From DQ towards DQG, one inequality at a time: triplet TeF⁺ at 3.2 Å, (8e, 6o)

The bond is stretched from 1.88 to 3.2 Å. H is the Coulomb Hamiltonian of 8 electrons in the 6 natural orbitals of a ³A₂ CASSCF/def2-SVP (core potential on Te) solution, with 12 inner orbitals (7 a₁, 1 a₂, 2 b₁, 2 b₂) kept full. This finite model is defined by its integrals in double precision, and its lower bounds say nothing about the continuum.

Orbitals (C2v labels; main atomic weights):
1 (b₁), 2 (b₂): F 2pπ
3 (a₁): σ; F 2p 51%, Te 5p 48%
4 (b₁), 5 (b₂): Te 5pπ
6 (a₁): σ*; Te 5p 51%, F 2p 48%

The determinant Φ with occupations |222110⟩ and unpaired spins up lies at −365.7792 hartree. E is H's lowest triplet eigenvalue, in millihartree (mEh) from there, and −E will be called the correlation energy. Starting from the DQ lower bound, how much does each short violated inequality of type G buy?

Energy bounds are rounded outwards (lower ones down, upper ones up). The gaps and percentages that follow come from the printed numbers.

⟨H⟩ is linear in the one- and two-electron density matrices (the moments), so its minimum under conditions that every state obeys is a lower bound, here certified in interval arithmetic. The minimizing moments are called the optimum. With annihilators a, occupations n = a†a and their total N, ⟨B†B⟩ ≥ 0 for any linear combination B of monomials aa (D), a†a† (Q) or a†a (G). With S_z = S = 1, the sum rules are ⟨X(N↑ − 5)⟩ = ⟨X(N↓ − 3)⟩ = ⟨XS₊⟩ = 0 for X = 1 or a†a.

Full CI (28 ³A₂ functions) gives a state Ψ with the leading weights |222110⟩ 0.434, |221111⟩ 0.294, |220112⟩ 0.272 and occupations 2.000, 2.000, 1.163, 1.000, 1.000, 0.838. With such a weight, Φ may lie well above the Hartree–Fock determinant, which would make relative gaps look smaller. Ψ proves E ≤ −213.2763 and is numerically exact, so a lower bound's gap to that is its own slack. DQ gives E ≥ −578.5, a gap of 171% of the correlation energy, and DQG gives E ≥ −213.3160 (0.019%, in 0.2 s). Each step below finds a few monomials that expose a violation in the last optimum, imposes the condition on all their combinations (a small block of its matrix), and minimizes again. Progress is given as a share of the way from DQ to DQG. Moments are uncertified, and those of the DQ optimum include the occupations 1.412, 1.412, 1.379, 1.249, 1.249, 1.299.

Step 1. The optimum violates G on orbitals 2 [F 2pπ] and 4 [Te 5pπ]. For B = a†₄↑a₂↓, B†B = n₂↓(1−n₄↑) = n₂↓ − n₂↓n₄↑ has the mean 0.074 in Ψ, but −0.211 in that optimum. Then E ≥ −578.5, with no visible gain.

Step 2. The optimum violates G on orbitals 1, 2 [F 2pπ] and 4, 5 [Te 5pπ]. Take B₁ = a†₄↑a₁↓ and B₂ = a†₅↑a₂↓.
rounded mean of | Ψ | after step 1
B₁†B₁ = n₁↓(1−n₄↑) = n₁↓ − n₁↓n₄↑ | 0.074 | 0.198
B₂†B₂ = n₂↓(1−n₅↑) = n₂↓ − n₂↓n₅↑ | 0.074 | 0.002
B₁†B₂ = a†₁↓a₄↑a†₅↑a₂↓ = −a†₁↓a†₅↑a₄↑a₂↓ | 0.000 | −0.343
In the last column the cross term's size exceeds the Cauchy–Schwarz limit √(0.198×0.002) = 0.020. For B = B₁ + B₂, ⟨B†B⟩ = 0.198 + 0.002 − 2×0.343 = −0.486, against 0.148 in Ψ. Then E ≥ −578.3, up by 0.2, and 0.1% of the way.

Step 3. The optimum violates G on orbitals 1 [F 2pπ] and 5 [Te 5pπ]. For B = a†₅↑a₁↓, B†B = n₁↓(1−n₅↑) = n₁↓ − n₁↓n₅↑ has the mean 0.074 in Ψ, but −0.200 in that optimum. Then E ≥ −578.2, up by 0.1, and 0.1% of the way.

Step 4. The optimum violates G on orbitals 1, 2 [F 2pπ] and 4, 5 [Te 5pπ]. Take B₁ = a†₄↑a₂↓ and B₂ = a†₅↑a₁↓.
rounded mean of | Ψ | after step 3
B₁†B₁ = n₂↓(1−n₄↑) = n₂↓ − n₂↓n₄↑ | 0.074 | 0.000
B₂†B₂ = n₁↓(1−n₅↑) = n₁↓ − n₁↓n₅↑ | 0.074 | 0.000
B₁†B₂ = a†₂↓a₄↑a†₅↑a₁↓ = −a†₂↓a†₅↑a₄↑a₁↓ | 0.000 | −0.248
In the last column B₁ has a mean square of about zero, which by Cauchy–Schwarz leaves no room for such a cross term. For B = B₁ + B₂, ⟨B†B⟩ = 0.000 + 0.000 − 2×0.248 = −0.496, against 0.148 in Ψ. Then E ≥ −578.1, up by 0.1, and 0.1% of the way.

Step 5. The optimum violates G on orbitals 1 [F 2pπ], 3 [σ] and 6 [σ*]. Take B₁ = a†₁↑a₃↓ and B₂ = a†₁↑a₆↓.
rounded mean of | Ψ | after step 4
B₁†B₁ = (1−n₁↑)n₃↓ = n₃↓ − n₁↑n₃↓ | 0.000 | −0.030
B₂†B₂ = (1−n₁↑)n₆↓ = n₆↓ − n₁↑n₆↓ | 0.000 | −0.037
B₁†B₂ = (1 − n₁↑)a†₃↓a₆↓ | 0.000 | −0.120
The last column's −0.037 for B₂ is already impossible, and the cross term makes it worse. For B = B₁ + B₂, ⟨B†B⟩ = −0.030 − 0.037 − 2×0.120 = −0.307, against 0.000 in Ψ. Then E ≥ −578.1, with no visible gain.

Step 6. The optimum violates G on orbitals 2 [F 2pπ], 3 [σ] and 6 [σ*]. Take B₁ = a†₂↑a₃↓ and B₂ = a†₂↑a₆↓.
rounded mean of | Ψ | after step 5
B₁†B₁ = (1−n₂↑)n₃↓ = n₃↓ − n₂↑n₃↓ | 0.000 | −0.046
B₂†B₂ = (1−n₂↑)n₆↓ = n₆↓ − n₂↑n₆↓ | 0.000 | −0.060
B₁†B₂ = (1 − n₂↑)a†₃↓a₆↓ | 0.000 | −0.217
The last column's −0.060 for B₂ is already impossible, and the cross term makes it worse. For B = B₁ + B₂, ⟨B†B⟩ = −0.046 − 0.060 − 2×0.217 = −0.540, against 0.000 in Ψ. Then E ≥ −577.8, up by 0.3, and 0.2% of the way.

Step 7. The optimum violates G on orbitals 1 [F 2pπ], 4 [Te 5pπ] and 6 [σ*]. Take B₁ = a†₁↑a₆↓ and B₂ = a†₆↑a₄↓.
rounded mean of | Ψ | after step 6
B₁†B₁ = (1−n₁↑)n₆↓ = n₆↓ − n₁↑n₆↓ | 0.000 | 0.044
B₂†B₂ = n₄↓(1−n₆↑) = n₄↓ − n₄↓n₆↑ | 0.000 | 0.003
B₁†B₂ = a†₆↓a₁↑a†₆↑a₄↓ = −a†₆↑a†₆↓a₄↓a₁↑ | 0.000 | −0.138
In the last column the cross term's size exceeds the Cauchy–Schwarz limit √(0.044×0.003) = 0.011. For B = B₁ + B₂, ⟨B†B⟩ = 0.044 + 0.003 − 2×0.138 = −0.229, against 0.000 in Ψ. Then E ≥ −577.6, up by 0.2, and 0.2% of the way.

Step 8. The optimum violates G on orbitals 1, 2 [F 2pπ] and 4, 5 [Te 5pπ]. Take B₁ = a†₁↑a₅↑ and B₂ = a†₂↓a₄↓.
rounded mean of | Ψ | after step 7
B₁†B₁ = (1−n₁↑)n₅↑ = n₅↑ − n₁↑n₅↑ | 0.000 | 0.096
B₂†B₂ = (1−n₂↓)n₄↓ = n₄↓ − n₂↓n₄↓ | 0.000 | 0.000
B₁†B₂ = a†₅↑a₁↑a†₂↓a₄↓ = −a†₂↓a†₅↑a₄↓a₁↑ | 0.000 | 0.193
In the last column B₂ has a mean square of about zero, which by Cauchy–Schwarz leaves no room for such a cross term. For B = B₁ − B₂, ⟨B†B⟩ = 0.096 + 0.000 − 2×0.193 = −0.290, against 0.000 in Ψ. Then E ≥ −577.6, with no visible gain.

Step 9. The optimum violates G on orbitals 2 [F 2pπ], 5 [Te 5pπ] and 6 [σ*]. Take B₁ = a†₂↑a₆↓ and B₂ = a†₆↑a₅↓.
rounded mean of | Ψ | after step 8
B₁†B₁ = (1−n₂↑)n₆↓ = n₆↓ − n₂↑n₆↓ | 0.000 | 0.054
B₂†B₂ = n₅↓(1−n₆↑) = n₅↓ − n₅↓n₆↑ | 0.000 | −0.015
B₁†B₂ = a†₆↓a₂↑a†₆↑a₅↓ = −a†₆↑a†₆↓a₅↓a₂↑ | 0.000 | 0.124
The last column's −0.015 for B₂ is already impossible, and the cross term makes it worse. For B = B₁ − B₂, ⟨B†B⟩ = 0.054 − 0.015 − 2×0.124 = −0.209, against 0.000 in Ψ. Then E ≥ −577.4, up by 0.2, and 0.3% of the way.

Step 10. The optimum violates G on orbitals 2 [F 2pπ], 3 [σ], 4 [Te 5pπ] and 6 [σ*]. Take B₁ = n₂↓, B₂ = n₄↓ and B₃ = a†₃↓a₆↓.
rounded mean of | Ψ | after step 9
B₁†B₁ = n₂↓ | 1.000 | 0.501
B₂†B₂ = n₄↓ | 0.074 | 0.499
B₃†B₃ = (1−n₃↓)n₆↓ = n₆↓ − n₃↓n₆↓ | 0.345 | 0.470
B₁†B₂ = n₂↓n₄↓ | 0.074 | 0.498
B₁†B₃ = n₂↓a†₃↓a₆↓ | −0.320 | 0.249
B₂†B₃ = n₄↓a†₃↓a₆↓ | 0.000 | −0.249
For B = B₁ − B₂ − B₃, the last column gives ⟨B†B⟩ = 0.501 + 0.499 + 0.470 − 2×0.498 − 2×0.249 − 2×0.249 = −0.522, against 1.911 in Ψ. Then E ≥ −577.2, up by 0.2, and 0.4% of the way.

Some later steps, taken in the same way:
step | type | the block's lowest eigenvalue | E ≥ | of the way | gap over −E
15 | G | −0.095 | −572.2 | 1.7% | 168%
20 | G | −0.080 | −559.0 | 5.3% | 162%
30 | G | −0.070 | −553.9 | 6.7% | 160%
40 | G | −0.044 | −547.0 | 8.6% | 156%

At step 10, withdrawing the block of step 1, 2, 3, 4, 5, 6, 7, 8, 9 or 10 would cost under 0.1, 0.1, under 0.1, under 0.1, under 0.1, under 0.1, 0.2, under 0.1, 0.2 or 0.2 mEh. After step 40, the whole matrix still has an eigenvalue of −0.78 in G.